Temple's inequality by Wick ordering in three dimensions

(a) A particle in three dimensions has H = −∇² + V with V = x⁴/5 + y²z²/2 + z⁴/5 + 4x² − xy/2 + xz/2 + y² (ħ²/2m = 1). E₀ is its lowest energy. Enclose E₀ from the mean and variance of H in a Gaussian.
(b) As in (a), with V = x⁴/5 + y²z²/2 + z⁴/5 + 4x² − xy/2 + xz/2 + y² + z².
(c) As in (a), with V = x⁴/5 + y²z²/2 + z⁴/5 + 4x² − xy/2 + xz/2 + y² + 4z².

Bounds are rounded outwards (lower ones down, upper ones up), and energy variances are rounded up. Gaps and percentages come from the rounded numbers as printed.

(a) The ground state is unchanged by every reversal of coordinates that keeps V; let E₁ be the next such level. With V₀ = 121x²/36 + 25y²/36 + 25z²/36,
  V − V₀ = (1/5)(x² − 5z²/12 + 55/72)² + (119/720)(z² − 1585/714)² + (1/6)(xz + 1/2)² + (1/2)(yz + 1/6)² + (1/3)(x − 3y/4 + z/2)² + (17/144)(y + 6z/17)² + 7z²/102 − 25363/25704
V₀'s first such excited state is the one that grows as y² times its Gaussian, at 11/6 + 5/6 + 5/6 + 5/3 + 5/3 = 41/6, so E₁ ≥ 41/6 − 25363/25704 > 29/5 = ρ. If E₁ ≥ ρ, then (H − E₀)(H − ρ) ≥ 0, so a state of mean energy η < ρ and variance σ² gives Temple's bounds η − σ²/(ρ − η) ≤ E₀ ≤ η.

If a Gaussian φ² gives x the variance α, the Wick powers :x²: = x² − α, :x³: = x³ − 3αx and :x⁴: = x⁴ − 6αx² + 3α² are orthogonal, with ⟨(:xⁿ:)²⟩ = n!αⁿ. Mixed powers are their products. In them, the constant term of Hφ/φ is η and the rest gives σ².

Take φ = e^(−x² − y²/2 − z²/2), with variances (1/4, 1/2, 1/2). Then
  Hφ/φ = x⁴/5 + y²z²/2 + z⁴/5 − xy/2 + xz/2 − z² + 4
    = (1/5):x⁴: + (1/2):y²z²: + (1/5):z⁴: + (3/10):x²: − (1/2):xy: + (1/2):xz: + (1/4):y²: − (3/20):z²: + 61/16
  σ² = (1/5)²(3/32) + (1/2)²(1/4) + (1/5)²(3/2) + (3/10)²(1/8) + (1/2)²(1/8) + (1/2)²(1/8) + (1/4)²(1/2) + (3/20)²(1/2) ≤ 0.243
with 26% of that from :y²z²:. So η = 61/16 and E₀ ≥ 61/16 − 0.243/(29/5 − 61/16) = 78233/21200 > 3.690.

So 3.690 ≤ E₀ ≤ 3.813, a gap of 3.3% of the zero-point energy (3.78). Numerically (uncertified) E₀ ≈ 3.7774. On the same scale the lower bound misses it by 2.3%, and the upper by 0.94%.

(b) With V₀ = 361x²/100 + 81y²/100 + z²,
  V − V₀ = (1/5)(x² − 11/40)² + (1/5)(z² − 5/8)² + (1/2)(yz + 1/4)² + (1/2)(x − y/2 + z/2)² + 13y²/200 + z²/8 − 249/2000
V₀'s first such excited state is the one that grows as y² times its Gaussian, at 19/10 + 9/10 + 1 + 9/5 + 9/5 = 37/5, so E₁ ≥ 37/5 − 249/2000 > 36/5 = ρ.

Take φ = e^(−x² − y²/2 − z²/2), with variances (1/4, 1/2, 1/2). Then
  Hφ/φ = x⁴/5 + y²z²/2 + z⁴/5 − xy/2 + xz/2 + 4
    = (1/5):x⁴: + (1/2):y²z²: + (1/5):z⁴: + (3/10):x²: − (1/2):xy: + (1/2):xz: + (1/4):y²: + (17/20):z²: + 69/16
  σ² = (1/5)²(3/32) + (1/2)²(1/4) + (1/5)²(3/2) + (3/10)²(1/8) + (1/2)²(1/8) + (1/2)²(1/8) + (1/4)²(1/2) + (17/20)²(1/2) ≤ 0.593
with 61% of that from :z²:. So η = 69/16 and E₀ ≥ 69/16 − 0.593/(36/5 − 69/16) > 4.107.

So 4.107 ≤ E₀ ≤ 4.313, a gap of 4.9% of the zero-point energy. Numerically (uncertified) E₀ ≈ 4.2389. On the same scale the lower bound misses it by 3.1%, and the upper by 1.7%.

(c) With V₀ = 225x²/64 + 49y²/64 + 4z²,
  V − V₀ = (1/5)(x² − 5z²/8 − 5/128)² + (39/320)(z² − 665/624)² + x²z²/4 + (1/2)(yz + 1/4)² + (1/2)(x − y/2 + z/2)² + 7y²/64 + z²/8 − 1697/9984
V₀'s first such excited state is the one that grows as y² times its Gaussian, at 15/8 + 7/8 + 2 + 7/4 + 7/4 = 33/4, so E₁ ≥ 33/4 − 1697/9984 > 8 = ρ.

Take φ = e^(−x² − y²/2 − z²), with variances (1/4, 1/2, 1/4). Then
  Hφ/φ = x⁴/5 + y²z²/2 + z⁴/5 − xy/2 + xz/2 + 5
    = (1/5):x⁴: + (1/2):y²z²: + (1/5):z⁴: + (3/10):x²: − (1/2):xy: + (1/2):xz: + (1/8):y²: + (11/20):z²: + 411/80
  σ² = (1/5)²(3/32) + (1/2)²(1/16) + (1/5)²(3/32) + (3/10)²(1/8) + (1/2)²(1/8) + (1/2)²(1/16) + (1/8)²(1/2) + (11/20)²(1/8) ≤ 0.127
with 30% of that from :z²:. So η = 411/80 and E₀ ≥ 411/80 − 0.127/(8 − 411/80) > 5.0931.

Take φ = e^(−21x²/20 − 11y²/20 − 21z²/20), with variances (5/21, 5/11, 5/21). Then
  Hφ/φ = x⁴/5 + y²z²/2 + z⁴/5 − 41x²/100 − xy/2 + xz/2 − 21y²/100 − 41z²/100 + 53/10
    = (1/5):x⁴: + (1/2):y²z²: + (1/5):z⁴: − (87/700):x²: − (1/2):xy: + (1/2):xz: − (191/2100):y²: + (793/7700):z²: + 55317/10780
  σ² = (1/5)²(5000/64827) + (1/2)²(2500/53361) + (1/5)²(5000/64827) + (87/700)²(50/441) + (1/2)²(25/231) + (1/2)²(25/441) + (191/2100)²(50/121) + (793/7700)²(50/441) ≤ 0.0655
with 41% of that from :xy:. So η = 55317/10780 and E₀ ≥ 55317/10780 − 0.0655/(8 − 55317/10780) > 5.1086.

So 5.1086 ≤ E₀ ≤ 5.1315, a gap of 0.45% of the zero-point energy. Numerically (uncertified) E₀ ≈ 5.12272. On the same scale the lower bounds 5.0931 and 5.1086 miss it by 0.58% and 0.28%, and the upper bounds 5.1375 and 5.1315 by 0.29% and 0.17%.